Five charged spinless bosons on a sphere

Five charged spinless bosons move on a continuous sphere of radius R = 0.5 bohr. In units of R and ħ²/mR², and with angular momenta l, H = Σ½lᵢ² + ΣV over ten pairs, with V = 0.5/r along the chord r. E is the lowest level of symmetry Sᵉ.

Bounds are rounded outwards (lower ones down, upper ones up); a tiny safety margin can shift even round values. Gaps come from the printed numbers.

Shells l = 0, 1, 2, 3, … have energies 0, 1, 3, 6, … This symmetry first occurs in the configuration s⁵, and has 1, 1, 1, 1, 1, 1, 2, … multiplets at kinetic energies 0, 2, 4, 5, 6, 7, 8, … So r ≤ 2 gives E ≥ 0 + 10 × 0.25 = 2.5.

In Legendre polynomials 1/r = ΣPₖ and r = 4/3 − (4/5)P₁ − (4/21)P₂ − … By exchange symmetry and angular momentum J, that state and the first of some other symmetries have these numbers of pairs.
pair | J | ⟨1/r⟩ = ⟨P₀⟩ + ⟨P₁⟩ + … | ⟨r⟩ | Sᵉ | P° | Dᵉ | F°
s², symmetric | 0 | 1 | 4/3 | 10 | 6 | 3 | 1
sp, symmetric | 1 | 1 + 1/3 = 4/3 | 16/15 | 0 | 4 | 6 | 6
p², symmetric | 2 | 1 + 0 + 1/25 = 26/25 | 232/175 | 0 | 0 | 1 | 3
For Sᵉ, first order is 0 + 0.5 × (10.0000), so E ≤ 5.001. Bazley's V ≥ Π(ΠV⁻¹Π)⁻¹Π, with Π projecting on this configuration, puts 1/⟨r⟩ for ⟨1/r⟩, giving 0 + 0.5 × (7.5000) ≈ 3.750, but the untouched levels start at 2, so only that much is proved.

Projecting V + c on all products under a kinetic cut leaves the others above cut − 10c. For example 1/(V + 1.9) ≈ 0.427 − 0.0652P₁ − 0.0477P₂ − 0.0367P₃ − … Against Rayleigh–Ritz there, relative to the Coulomb shift 4.65:
cut | multiplets | c | lower | upper | gap | time
4 | 2 | 0 | 4.000 | 4.758 | 16% | 9 ms
8 | 6 | 0.3 | 4.388 | 4.682 | 6.3% | 50 ms
12 | 13 | 0.7 | 4.429 | 4.676 | 5.3% | 0.15 s
18 | 34 | 1.3 | 4.496 | 4.658 | 3.5% | 0.54 s
24 | 71 | 1.9 | 4.529 | 4.651 | 2.6% | 2.5 s
At the last cut c = 0 would give 4.469. Altogether 4.529 ≤ E ≤ 4.651. In the trial state's main configurations, the projected (and trial) state has weight 0.927 (0.914) in s⁵, 0.064 (0.072) in s³p², 0.005 (0.007) in s³d², 0.002 (0.003) in s²p²d and 0.001 (0.001) in sp⁴, and its pairs average P₁ ≈ −0.081 (−0.086), P₂ ≈ −0.018 (−0.022) and P₃ ≈ −0.005 (−0.007).

The same method encloses those other symmetries' lowest levels.
symmetry | first in | first order | lowest level | against E
P° | s⁴p | 1 + 0.5 × (6.0000 + 5.3333) ≈ 6.667 | [5.97, 6.19] | 1.319 to 1.661 above
Dᵉ | s³p² | 2 + 0.5 × (3.0000 + 8.0000 + 1.0400) ≈ 8.020 | [7.09, 7.31] | 2.439 to 2.781 above
F° | s²p³ | 3 + 0.5 × (1.0000 + 8.0000 + 3.1200) ≈ 9.060 | [8.07, 8.29] | 3.419 to 3.761 above